Two coupled potential curves

(a) A particle on the line with two internal states has H = −d²/dx² + [[V₁, C], [C, V₂]] (ħ²/2m = 1), with V₁ = x² + x, V₂ = x² − x and C = x/2. Enclose its lowest energy E₀.
(b) As in (a), with V₂ = x² − x + 1.
(c) As in (a), with V₂ = x² − x + 2.

Bounds are rounded outwards (lower ones down, upper ones up). Gaps and percentages come from the rounded numbers as printed.

(a) Each channel obeys −d²/dx² ≥ W′ − W² with a W of its own. So with Uᵢ = Vᵢ + Wᵢ′ − Wᵢ², H ≥ E if U₁ > E and (U₁ − E)(U₂ − E) ≥ C² everywhere.

Take W₁ = W₂ = x/2, and E = 0. Then
  U₁ − E = 3x²/4 + x + 1/2 = (1/2)(x + 1)² + x²/4
  U₂ − E = 3x²/4 − x + 1/2
  (U₁ − E)(U₂ − E) − C² = 9x⁴/16 − x²/2 + 1/4 = (1/4)(x² − 1)² + 5x⁴/16
so E₀ ≥ 0.

Take W₁ = 2x/3 + 1/3 and W₂ = 2x/3 − 1/3, and E = 1/4. Then
  U₁ − E = 5x²/9 + 5x/9 + 11/36 = (5/9)(x + 1/2)² + 1/6
  U₂ − E = 5x²/9 − 5x/9 + 11/36
  (U₁ − E)(U₂ − E) − C² = 25x⁴/81 − 71x²/324 + 121/1296 = (25/81)(x² − 11/20)² + 13x²/108
so E₀ ≥ 1/4 = 0.25.

Upper bound. Put exp(−a(x − bᵢ)²/2) in channel i, with overlap exp(−a(b₁ − b₂)²/4). For a = 1, b₁ = −1/2 and b₂ = −1/2, the channels' energies are 1/2 + 1/2 − 1/4 = 3/4 and 1/2 + 1/2 + 3/4 = 7/4, and their coupling is −1/4. So E₀ ≤ 5/4 − √((1/2)² + 1/16) = 5/4 − √5/4 < 0.691.

So 0.250 ≤ E₀ ≤ 0.691, a gap of 44% of the height above the lower adiabatic curve's minimum (1.00). Numerically (uncertified) E₀ ≈ 0.6875. On the same scale the lower bounds 0.000 and 0.250 miss it by 69% and 44%, and the upper by 0.35%.

(b) Take W₁ = W₂ = 2x/3 + 1/3, and E = 1/3. Then
  U₁ − E = 5x²/9 + 5x/9 + 2/9 = (5/9)(x + 1/2)² + 1/12
  U₂ − E = 5x²/9 − 13x/9 + 11/9
  (U₁ − E)(U₂ − E) − C² = 25x⁴/81 − 40x³/81 − x²/4 + 29x/81 + 22/81 = (25/81)(x² − 4x/5 − 3/4)² + (5/324)(x − 2/5)² + 619/6480
so E₀ ≥ 1/3 > 0.333.

For a = 1, b₁ = −1/2 and b₂ = −1, the channels' energies are 1/2 + 1/2 − 1/4 = 3/4 and 1/2 + 1/2 + 3 = 4, and their coupling is −3e^(−1/16)/8. So E₀ ≤ 19/8 − √((13/8)² + 9e^(−1/8)/64) < 0.713.

So 0.333 ≤ E₀ ≤ 0.713, a gap of 39% of the height above the lower adiabatic curve's minimum (0.987). Numerically (uncertified) E₀ ≈ 0.7044. On the same scale the lower bound misses it by 38%, and the upper by 0.87%.

(c) Take W₁ = W₂ = 4x/5 + 3/10, and E = 5/12. Then
  U₁ − E = 9x²/25 + 13x/25 + 22/75 = (9/25)(x + 13/18)² + 19/180
  U₂ − E = 9x²/25 − 37x/25 + 172/75
  (U₁ − E)(U₂ − E) − C² = 81x⁴/625 − 216x³/625 − 221x²/2500 + 474x/625 + 3784/5625 = (81/625)(x² − 4x/3 − 3/2)² + (7/100)(x + 12/7)² + 221/1260
so E₀ ≥ 5/12 > 0.416.

For a = 1, b₁ = −1/2 and b₂ = −1, the channels' energies are 1/2 + 1/2 − 1/4 = 3/4 and 1/2 + 1/2 + 4 = 5, and their coupling is −3e^(−1/16)/8. So E₀ ≤ 23/8 − √((17/8)² + 9e^(−1/8)/64) < 0.721.

So 0.416 ≤ E₀ ≤ 0.721, a gap of 31% of the height above the lower adiabatic curve's minimum (0.986). Numerically (uncertified) E₀ ≈ 0.7138. On the same scale the lower bound misses it by 30%, and the upper by 0.73%.